Delsarte–Yudin and Cohn–Woo three-point bounds for 61 particles on the sphere S⁷ with the Riesz repulsion 1/r⁸

N = 61 classical particles lie on the unit sphere in ℝ⁸, and r is the chord between two. The energy E sums 1/r⁸ over all 1830 pairs, and E₀ is its minimum.

Bounds are rounded outwards (lower ones down, upper ones up). The percentages that pairs and triples leave or close come from the printed bounds, and shares of the slack are rounded so that they add up.

With t = x·y = 1 − r²/2, a pair has f(t) = 1/(2 − 2t)⁴. The zonal polynomials of S⁷ are P₁ = t, P₂ = (8t² − 1)/7, P₃ = (10t³ − 3t)/7, P₄ = (40t⁴ − 20t² + 1)/21, P₅ = (56t⁵ − 40t³ + 5t)/21, … By the addition theorem, each structure factor S_k = 1 + (2/61) Σ_pairs P_k(t) is a sum of squares. For h = Σ c_k P_k,
E = 1860.5 c₀ − 30.5 h(1) + Σ_pairs (f − h) + 30.5 Σ_(k≥1) c_k S_k,
so E₀ ≥ 1860.5 c₀ − 30.5 h(1) if h ≤ f and c₁, c₂, … ≥ 0.

Where should h touch f? The uniform moments are ⟨t^j⟩ = 0, 1/8, 0, 3/80, 0, … If S₁ to S_m vanished, a particle's 60 partners would have Σ t^j = 61⟨t^j⟩ − 1 = −1, 53/8, −1, 103/80, −1, … up to j = m. Rule m, the Gauss or Radau quadrature for these sums, puts w partners at each root t of a polynomial. As f's derivatives are nonnegative, its Hermite interpolant there is an h ≤ f. Each has c_k ≥ 0, and proves E₀ ≥ 30.5 Σ w f. The last column is the rule's own 1 + Σ w P_(m+1)(t), which no real configuration can make negative. All entries are calculated from the unrounded t and w.
m | polynomial | t (w) | f(t) | lower bound | S_(m+1)
1 | 60t + 1 | −0.017 (60) | 0.05850 | 107 | −7.6
2 | (t + 1)(472t − 45) | −1 (6.14), 0.095 (53.86) | 0.003906, 0.09331 | 154 | −7.3
3 | 416t² + 56t − 45 | −0.403 (25.47), 0.268 (34.53) | 0.01613, 0.2182 | 242.2 | −0.83
4 | (t + 1)(450t² + 22t − 45) | −1 (0.68), −0.342 (27.88), 0.293 (31.44) | 0.003906, 0.01929, 0.2498 | 255.9 | 0.70
At m = 5, 170t³ + 280t² + 5t − 28 has a root outside (−1, 1). Rule 4 has S₆ = 3.1, S₇ = 0.054, S₈ = 0.93, S₉ = 0.46, S₁₀ = 1.9, and nothing negative up to k = 18, so by duality those degrees add nothing.

For an explicit h of degree 4, round the nodes to −1, −0.3, −0.3, 0.3, 0.3 (doubled where h is tangent). Calculated unrounded and shown to 4 decimals, f's divided differences are
order 0: 0.0039, 0.0219, 0.0219, 0.2603, 0.2603
order 1: 0.0257, 0.0673, 0.3974, 1.4875
order 2: 0.0595, 0.5501, 1.8168
order 3: 0.3774, 2.1113
order 4: 1.3338
h = 0.0039 + 0.0257(t + 1) + 0.0595(t + 1)(t + 0.3) + 0.3774(t + 1)(t + 0.3)² + 1.3338(t + 1)(t + 0.3)²(t − 0.3)
= 0.0454 + 0.2074t + 0.9434t² + 2.1113t³ + 1.3338t⁴
= 0.2133 + 0.8407 P₁ + 1.409 P₂ + 1.4779 P₃ + 0.7002 P₄.
Here f − h = (t + 1)(t + 0.3)²(t − 0.3)² f⁽⁵⁾(ξ)/120 ≥ 0, h(1) = 4.641 and E₀ ≥ 255.

Could real particles follow rule 4? Call its shells A, B, C. The polynomials ℓ_a = Σ ℓ_ak P_k that are 1 on shell a and 0 on the others are 0.0294 + 0.0574 P₁ + 1.0281 P₂, 0.4016 − 1.6935 P₁ − 2.0951 P₂, 0.569 + 1.6361 P₁ + 1.067 P₂. Sums of their products would be uniform averages, so a pair in shell c, at t, would carry 61 Σ ℓ_ak ℓ_bk P_k(t)/n_k − ℓ_a(1)δ_bc − ℓ_b(1)δ_ac triangles with the other sides a and b, where n_k = 1, 8, 35 counts harmonics. The table uses the unrounded t and ℓ, and takes each triangle on one of its sides.
ab on c | Gram determinant | count
AA on A | −4 | −0.36
AB on A | −1.8 | 1.094
AC on A | −0.5 | −1.057
BB on A | −0.467 | −4.379
BC on A | −0.002 | 31.17
CC on A | −0.343 | 1.326
BB on B | 0.57 | 9.069
BC on B | 0.749 | 17.922
CC on B | 0.653 | 12.76
CC on C | 0.793 | 19.092
The count is negative for AA on A, AC on A and BB on A. The count is positive, although a negative determinant forbids the triangle, for AB on A, BC on A and CC on A.

For three distinct particles x, y, z let u = x·y, v = x·z, p = y·z − uv and q = (1 − u²)(1 − v²). The zonal polynomials of the azimuths about x become Q₀ = 1, Q₁ = p, Q₂ = (7p² − q)/6, Q₃ = (3p³ − pq)/2, Q₄ = (33p⁴ − 18p²q + q²)/16, Q₅ = (143p⁵ − 110p³q + 15pq²)/48, … Averaged over triples, M_k[i, j] = 59⟨u^i v^j Q_k⟩ + ⟨u^(i+j) (1 − u²)^k⟩ is positive semidefinite, by the same addition theorem, and the Gram determinant requires q ≥ p². A semidefinite program adds this up to total degree D, and interval arithmetic verifies its bound.
D | moments | nearest shells t (w) with w > 0.06, uncertified | lower bound | seconds
8 | 40 | −1 (0.5), −0.84 (0.4), −0.34 (27.8), 0.29 (30.2), 0.37 (1.1) | 257.2 | 0.2
10 | 66 | …, −0.83 (0.4), −0.41 (6.9), −0.3 (21.3), 0.3 (30.8), 0.49 (0.1) | 258.63 | 0.6
12 | 101 | …, −0.91 (0.1), −0.56 (2.6), −0.31 (25.8), 0.01 (0.8), 0.3 (30.3) | 259.37 | 3.3
14 | 146 | …, −0.6 (1.5), −0.33 (24.4), −0.16 (2.7), 0.12 (1.4), 0.3 (29.4) | 259.97 | 7.5
16 | 203 | …, −0.39 (8.4), −0.29 (18.8), 0.0007 (0.6), 0.22 (3.9), 0.31 (26.6) | 260.14 | 29

The best of 1000 numerical descents has, numerically, 22 kinds of site, with t from −0.994 to 0.410. Its verified energy gives 260.14 ≤ E₀ ≤ 267.28. Pairs alone leave 4.3% of the upper bound. Triples close 11.4% of that at D = 8, 24.0% at D = 10, 30.5% at D = 12, 35.8% at D = 14 and 37.3% at D = 16, leaving 2.7%.

At D = 10 the gain over pairs (uncertified) falls to 73% without M₀, 22% without M₁, 57% without M₂ and 34% without M₃. It stays above 95% without any one of q ≥ p², M₄ and M₅. At D = 16, S₁ to S₆ are 0.0014, 0.00037, 0.00016, 0.072, 0.75, 2.8 in the relaxed optimum and 0.0029, 0.011, 0.018, 0.18, 0.66, 2.7 in the trial. On the trial, the certificate's slack comes from penalized triangles (38%), M₃ (31%), M₂ (11%), M₁ (8%), M₀ (6%), M₄ (6%) and smaller terms (under 1%). No pair's slack can exceed the gap, so interval bounds on it show that a ground state has every r ≥ 0.64.